Ising model on the square lattice, with J₁, J₃, J₄, J₅ and h

The infinite square lattice consists of the integer points (x, y), with metric R² = x² + y². Each site has a spin σ = ±1, and H = Σ J σᵢσⱼ − Σ h σᵢ, counting each pair once, with couplings labelled by symmetry class.

class | R² | example | pairs per site
1 | 1 | (0,0) to (1,0) | 2
3 | 4 | (0,0) to (2,0) | 2
4 | 5 | (0,0) to (2,1) | 4
5 | 8 | (0,0) to (2,2) | 2

Bound the ground-state energy per site, E₀, for (J₁, J₃, J₄, J₅, h) = (−10, 3, 3, 1, 19), (20, 6, 3, 2, 81), (8, 1, 2, 8, 46) and (8, 3, 1, 2, 8).

With spatial averages M = ⟨σ⟩ and C = ⟨σᵢσⱼ⟩, the energy per site is E = 2J₁C₁ + 2J₃C₃ + 4J₄C₄ + 2J₅C₅ − hM. An inequality that holds in every state of a small cluster can be averaged over all the cluster's symmetry images. That makes it a linear constraint on these moments in any configuration, periodic or not. Below, a, b, c, … are the values on a cluster's sites, in order, and brackets give the classes of their pairs. Each step adds a constraint that the last optimum violates, and minimizes E again. The steps were picked from a wider search, with the final certificate known.

For (−10, 3, 3, 1, 19), E = −19M − 20C₁ + 6C₃ + 12C₄ + 2C₅. Term by term, E ≥ −59 at the moments (M, C₁, C₃, C₄, C₅) = (1, 1, −1, −1, −1).
On the pair a (0,0), b (2,1) [in class 4], L₁ = ⟨(1−a)(1−b)⟩ = 1 − 2M + C₄ ≥ 0. It was −2 at the last optimum; now linear programming gives E ≥ −40 at (0, 1, −1, −1, −1).
On the straight row a (0,0), b (1,0), c (2,0) [ab, bc in class 1; ac in 3], ⟨(a−b+c)²⟩ = 3 − 4C₁ + 2C₃ ≥ 1, as the sum is odd, so L₂ = 1 − 2C₁ + C₃ ≥ 0. It was −2; now E ≥ −28 at (0, 1, 1, −1, −1).
On (0,0), (2,0), (0,1) [ac in 1; ab in 3; bc in 4], (b+c−a)² ≥ 1 gives L₃ = 1 − C₁ − C₃ + C₄ ≥ 0. It was −2; now E ≥ −23 at (1, 1, 1, 1, −1).
On (0,0), (2,2) [in class 5], L₄ = ⟨(1−a)(1−b)⟩ = 1 − 2M + C₅ ≥ 0. It was −2; now E ≥ −68/3 at (0, 1/3, −1/3, −1, −1).
On (0,0), (2,0), (1,2) [ab in 3; ac, bc in 4], (a+b+c)² ≥ 1 gives L₅ = 1 + C₃ + 2C₄ ≥ 0. It was −4/3; now E ≥ −87/4 at (1/4, 1/2, 0, −1/2, −1/2).
On a (−1,−1), b (0,0), c (1,0), d (0,1) [bc, bd in 1; ab, cd in a further class 2, with R² = 2; ac, ad in 4], ⟨(a−b+c+d−1)²⟩ = 5 − 4M − 4C₁ + 4C₄ ≥ 1, so L₆ = 1 − M − C₁ + C₄ ≥ 0. It was −1/4; now E ≥ −59/3 at (1/3, 1/3, −1/3, −1/3, −1/3).
On the square a (0,0), b (2,0), c (0,2), d (2,2) [ab, ac, bd, cd in 3; ad, bc in 5], ⟨(a+b+c+d−1)²⟩ = 5 − 8M + 8C₃ + 4C₅ ≥ 1, so L₇ = 1 − 2M + 2C₃ + C₅ ≥ 0. It was −2/3; now E ≥ −39/2 at (1/2, 1/2, 0, 0, 0).
The certificate is E + 39/2 = 3L₁ + (11/2)L₂ + (7/4)L₄ + 9L₆ + (1/4)L₇, in which no term is negative. From above, a search of periodic cells suggests σ = −1 only at (0,0), (3,0), (0,3), (3,3), with periods (4,0), (0,4) (16-site 4×4 cell). Per cell 8 of 32, 16 of 32, 32 of 64 and 16 of 32 pairs are antiparallel, which matches the optimum, so E₀ = −39/2.
Relative to the ordering energy (a uniformly random configuration’s energy minus this one’s), 39/2, the gap went 203%, 105%, 44%, 18%, 16%, 12%, 0.85%, 0, and dropping one constraint reopens it to 7.7% (L₁), 28% (L₂), 18% (L₄), 12% (L₆) or 0.85% (L₇). For general couplings the multipliers are h − 4J₄ − 4J₅ on L₁, (h − 2J₁ − 8J₄ − 4J₅)/2 on L₂, (4J₅ + h − 2J₁ − 4J₃ − 8J₄)/4 on L₄, 8J₄ + 4J₅ − h on L₆ and (2J₁ + 4J₃ + 8J₄ + 4J₅ − h)/4 on L₇. Varying h alone, the proof holds for 16 ≤ h ≤ 20. Below 16 the structure is beaten by σ = −1 only where y ≡ 0, 1 mod 4 (4-site cell), with moments (0, 1/2, 0, −1/2, −1). Above 20 it is beaten by σ = +1 everywhere, with moments (1, 1, 1, 1, 1).

For (20, 6, 3, 2, 81), E = −81M + 40C₁ + 12C₃ + 12C₄ + 4C₅. With L₁ to L₇, E ≥ −105 at (1, −1, 0, 1, 1).
On (0,0), (1,0) [in class 1], L₈ = ⟨(1−a)(1−b)⟩ = 1 − 2M + C₁ ≥ 0. It was −2; now E ≥ −50 at (0, −1, 0, −1/2, −1).
On the sites of L₂, (a+b+c)² ≥ 1 gives L₉ = 1 + 2C₁ + C₃ ≥ 0. It was −1; now E ≥ −193/4 at (1/4, −1/2, 0, −1/2, −1/2).
On a (−1,0), b (0,0), c (1,0), d (0,2) [ab, bc in 1; ac, bd in 3; ad, cd in 4], ⟨(a+b+c+d−1)²⟩ = 5 − 8M + 4C₁ + 4C₃ + 4C₄ ≥ 1, so L₁₀ = 1 − 2M + C₁ + C₃ + C₄ ≥ 0. It was −1/2; now E ≥ −44 at (0, −1, 1, −1, −1).
On the parallelogram a (0,−1), b (0,0), c (2,0), d (2,1) [ab, cd in 1; bc in 3; ac, bd in 4; ad in 5], ⟨(a+b+c+d−1)²⟩ = 5 − 8M + 4C₁ + 2C₃ + 4C₄ + 2C₅ ≥ 1, so L₁₁ = 2 − 4M + 2C₁ + C₃ + 2C₄ + C₅ ≥ 0. It was −2; now E ≥ −286/7 at (2/7, −3/7, −1/7, 1/7, −1/7).
On a (0,0), b (2,0), c (0,1), d (2,1), e (0,2), f (2,2) [ac, bd, ce, df in 1; ab, ae, bf, cd, ef in 3; ad, bc, cf, de in 4; af, be in 5], ⟨(a+b+2c+d+e+f−2)²⟩ = 13 − 28M + 12C₁ + 12C₃ + 12C₄ + 4C₅ ≥ 1, so L₁₂ = 3 − 7M + 3C₁ + 3C₃ + 3C₄ + C₅ ≥ 0. It was −3/7; now E ≥ −197/5 at (1/5, −3/5, 1/5, −1/5, 1/5).
The certificate is E + 197/5 = (134/5)L₈ + (3/5)L₉ + (3/5)L₁₀ + (3/5)L₁₁ + (17/5)L₁₂. Take σ = −1 only where x − y ≡ 0, 2 mod 5 (5-site cell). Per cell 8 of 10, 4 of 10, 12 of 20 and 4 of 10 pairs are antiparallel, which matches the optimum, so E₀ = −197/5.
Relative to the ordering energy, 197/5, the gap went 166%, 27%, 22%, 12%, 3.7%, 0, and dropping one constraint reopens it to 136% (L₈), 1.5% (L₉), 0.44% (L₁₀), 1.5% (L₁₁) or 3.7% (L₁₂). The simpler choice of σ = −1 only where x − y ≡ 0 mod 3 (3-site cell) has moments (1/3, −1/3, −1/3, 1/3, 1/3), so the certificate's nonzero term is L₁₁ = 2/3, and it lies (3/5)·(2/3) = 2/5 above the lower bound.

For (8, 1, 2, 8, 46), E = −46M + 16C₁ + 2C₃ + 8C₄ + 16C₅. With L₁ to L₁₂, E ≥ −30 at (0, −1, 1, 0, −1).
On (0,0), (1,0), (2,2) [ab in 1; bc in 4; ac in 5], (a+b+c)² ≥ 1 gives L₁₃ = 1 + C₁ + C₄ + C₅ ≥ 0. It was −1; now E ≥ −80/3 at (1/3, −1/3, 1, −1/3, −1/3).
On (0,0), (2,0), (0,2) [ab, ac in 3; bc in 5], (b+c−a)² ≥ 1 gives L₁₄ = 1 − 2C₃ + C₅ ≥ 0. It was −4/3; now E ≥ −132/5 at (1/5, −3/5, 1/5, 1/5, −3/5).
On a (0,0), b (1,0), c (0,1), d (1,1), e (2,2), add these lines, whose means follow the arrows:
  −(a + b + c + d) → −4M
  ab + ac + bd + cd → 4C₁
  ae → C₅
  bc − de → 0, in class 2
Over 2⁵ states the least sum is −3, so L₁₅ = 3 − 4M + 4C₁ + C₅ ≥ 0. It was −4/5; now E ≥ −76/3 at (1/3, −1/3, 1/3, 0, −1/3).
The certificate is E + 76/3 = (29/3)L₄ + (8/3)L₈ + 4L₁₁ + L₁₄ + (4/3)L₁₅. Take σ = −1 only where 3x + 2y ≡ 0, 1 mod 6 (6-site cell). Per cell 8 of 12, 4 of 12, 12 of 24 and 8 of 12 pairs are antiparallel, which matches the optimum, so E₀ = −76/3.
Relative to the ordering energy, 76/3, the gap went 18%, 5.3%, 4.2%, 0, and dropping one constraint reopens it to 17% (L₄), 2.6% (L₈), 3.5% (L₁₁), 5.3% (L₁₄) or 4.2% (L₁₅). As C₃ = 1/3 + (1/3)L₄ − (2/3)L₈ − (1/2)L₁₄ + (1/6)L₁₅, any configuration within ε of E₀ has 1/3 − (1/2)ε ≤ C₃ ≤ 1/3 + (1/8)ε.

For (8, 3, 1, 2, 8), E = −8M + 16C₁ + 6C₃ + 4C₄ + 4C₅. With L₁ to L₁₅, E ≥ −166/15 at (2/15, −7/15, −1/15, 1/15, −3/5).
On the sites of L₁₂, ⟨(a+b+c+d+e+f−1)²⟩ = 7 − 12M + 8C₁ + 10C₃ + 8C₄ + 4C₅ ≥ 1, so L₁₆ = 3 − 6M + 4C₁ + 5C₃ + 4C₄ + 2C₅ ≥ 0. It was −14/15; now E ≥ −118/11 at (1/11, −7/11, 3/11, −3/11, −1/11).
On a (0,0), b (1,0), c (2,0), d (0,1), e (1,1), f (0,2), add:
  2(ab + ad + bc + df) → 8C₁
  2(ac + af) → 4C₃
  2(bf + cd) → 4C₄
  3cf → 3C₅
  2bd − (ce + ef) → 0, in class 2
Over 2⁶ states the least sum is −5, so L₁₇ = 5 + 8C₁ + 4C₃ + 4C₄ + 3C₅ ≥ 0. It was −4/11; now E ≥ −21/2 at (1/8, −5/8, 1/4, −1/4, 0).
On a (0,0), b (1,0), c (2,0), d (0,1), e (1,1), f (2,1), g (0,2), add:
  −(a + b + c + d + e + f) → −6M
  ab + ad + bc + be + cf + de + ef → 7C₁
  ac + df → 2C₃
  af + cd → 2C₄
  2cg → 2C₅
  ae + bd + bf − ce − 2eg → 0, in class 2
Over 2⁷ states the least sum is −5, so L₁₈ = 5 − 6M + 7C₁ + 2C₃ + 2C₄ + 2C₅ ≥ 0. It was −1/8; now E ≥ −94/9 at (1/9, −5/9, 1/9, 0, −1/3).
The certificate is E + 94/9 = (16/9)L₉ + L₁₅ + (2/9)L₁₆ + (5/9)L₁₇ + (4/9)L₁₈. Take σ = −1 only where 3x − y ≡ 0, 2, 4, 6 mod 9 (9-site cell). Per cell 14 of 18, 8 of 18, 18 of 36 and 12 of 18 pairs are antiparallel, which matches the optimum, so E₀ = −94/9.
Relative to the ordering energy, 94/9, the gap went 6.0%, 2.7%, 0.53%, 0, and dropping one constraint reopens it to 34% (L₉), 1.6% (L₁₅), 0.85% (L₁₆), 1.6% (L₁₇) or 0.53% (L₁₈). The simpler choice of σ = −1 only where x + y ≡ 0 mod 2 (2-site √2×√2 cell) has moments (0, −1, 1, −1, 1), so the certificate's nonzero term is L₁₆ = 2, and it lies (2/9)·2 = 4/9 above the lower bound.

The searches whose results were kept took 1 s.